Band bottom of a hexagonal array of quantum dots with space group P6̄2m

A particle in the infinite continuum has H = −∇²/(4π²) + V. The cell is spanned by two unit vectors 120° apart and a perpendicular one of length 0.8. With centres in fractional coordinates, V = −2 in balls of radius 0.18 centred at (0, 0.7, 0), (0.3, 0.3, 0) and (0.7, 0, 0); and V = 0 elsewhere. Bound its least energy E₀.

Bounds are rounded outwards (lower ones down, upper ones up), and each term in a sum's upper bound is rounded up. Percentage widths come from the printed numbers.

The balls fill f = 3×(4π/3)×0.18³/(0.8×√3/2) ≈ 0.1058 of the cell. So ⟨V⟩ ≈ −0.2116, its variance is σ² ≈ 0.3784, and −2 ≤ E₀ ≤ −0.211. Wave vectors are listed in the reciprocal basis, so exp(2πi G·r) is periodic for integers G = (h, j, l), and |G|² = (4/3)[h² + hj + j² + 1.171875l²]. The ground state is periodic, and every wave but the constant has kinetic energy t = |G|² ≥ 4/3. Temple's bound fails, since 4/3 − 2 doesn't exceed ⟨V⟩. Capping all those t at 4/3 lowers H to 4/3 + V minus 4/3 times the projector on the constant. So E is a lower bound if 4/3 + V − E is positive, with harmonic mean at least 4/3. At E = −0.961 that mean is 1/(0.1058/(4/3 − 1.039) + 0.8942/(4/3 + 0.961)) ≈ 1.3348.

The Fourier coefficients are V(G) = V f F S, where F = 3(sin x − x cos x)/x³ at x = 2π|G| × radius, and S is the mean of exp(−2πi G·r) over the centres. Let w sum |V(G)|² over a set of equivalent G, so that by Parseval the w total σ². Off the constant, H ≥ t − 2, so by the Schur complement any E below −2/3 with Σ w/(t − 2 − E) ≤ ⟨V⟩ − E is a lower bound. Try E = −0.687, with F and w calculated from unrounded values:

G | count | t | x | F | S | w | w/(t − 1.313) ≤
(1, 0, 0) | 6 | 4/3 | 1.31 | 0.840 | 0.127 | 0.003068 | 0.1509
(0, 0, 1) | 2 | 1.5625 | 1.41 | 0.814 | 1 | 0.05930 | 0.2377
(1, 0, 1) | 12 | 139/48 | 1.92 | 0.675 | 0.127 | 0.00397 | 0.0026
(1, 1, 0) | 6 | 4 | 2.26 | 0.573 | −0.476 + 0.830i | 0.08083 | 0.0301
(2, 0, 0) | 6 | 16/3 | 2.61 | 0.465 | −0.206 | 0.00246 | 0.0007
(1, 1, 1) | 12 | 5.5625 | 2.67 | 0.447 | −0.476 + 0.830i | 0.09834 | 0.0232
(0, 0, 2) | 2 | 6.25 | 2.83 | 0.398 | 1 | 0.0142 | 0.0029
(2, 0, 1) | 12 | 331/48 | 2.97 | 0.355 | −0.206 | 0.00287 | 0.0006

The remaining 0.113, or 30% of σ², has t ≥ 91/12 and adds at most 0.0181. The total, 0.4668, is under ⟨V⟩ − E ≥ 0.4754, so E₀ ≥ −0.687, which beats −0.961.

In real space, cut out a ball of radius 0.259 around each dot, with a free (Neumann) wall, which can only lower the energy. These don't overlap, and H ≥ 0 between them. At E = −0.765 the radial solution sin(qr)/r has q ≈ 6.9825, no node, and u′/u ≈ −3.288 at r = 0.18. The outer solution, with decay rate 5.496 and no slope at the wall, has the lower value −3.291 there. Joined, they make a positive u with Hu ≥ Eu, so E₀ ≥ −0.765, which is no better than −0.687.

Now keep all waves below t = Λ, and write [g] for a function's matrix in them. Schur's bound subtracts ([V²] − [V]²)/(Λ − 2 − E) from [V]. Capping the kinetic energy at Λ replaces [V] by [1/(Λ + V − E)]⁻¹ − Λ + E, since a positive g is at least [1/g]⁻¹. Either way, E is a lower bound if t plus that matrix has no eigenvalue below E.

waves | Λ | Ritz (upper) | Schur | capped | width/(⟨V⟩ − E₀) | time
1 | 4/3 | −0.21 | −1.10 | −0.97 | 610% | 4 ms
21 | 4 | −0.25 | −0.46 | −0.42 | 137% | 4 ms
47 | 6.90 | −0.325 | −0.371 | −0.362 | 30% | 6 ms
149 | 14.1 | −0.333 | −0.346 | −0.346 | 10% | 49 ms
393 | 26.9 | −0.3346 | −0.3400 | −0.3398 | 4.2% | 0.6 s
977 | 148/3 | −0.3361 | −0.3380 | −0.3380 | 1.5% | 8.8 s

So −0.3380 ≤ E₀ ≤ −0.3361. The table's percentages take ⟨V⟩ − E₀ as 0.1245. From 149 waves on, the width falls about as Λ^−1.5. The Ritz state has kinetic energy 0.17, and 25% of its weight in the balls, which fill 11%.

Second-order perturbation theory has Σw/t ≈ 0.0023 + 0.0380 + 0.0014 + 0.0202 + 0.0005 + 0.0177 + 0.0023 + 0.0004, plus at most 0.0150. Its energy, in [−0.310, −0.294], is provably too high.

At other strengths:

V scaled by | ⟨V⟩ | capped, one wave | E₀ from 393 waves
−1 | 0.212 | 0.086 | [0.1472, 0.1490]
0.25 | −0.053 | −0.078 | [−0.0590, −0.0587]
1 | −0.212 | −0.961 | [−0.3398, −0.3346]
4 | −0.846 | −6.832 | [−3.93, −3.80]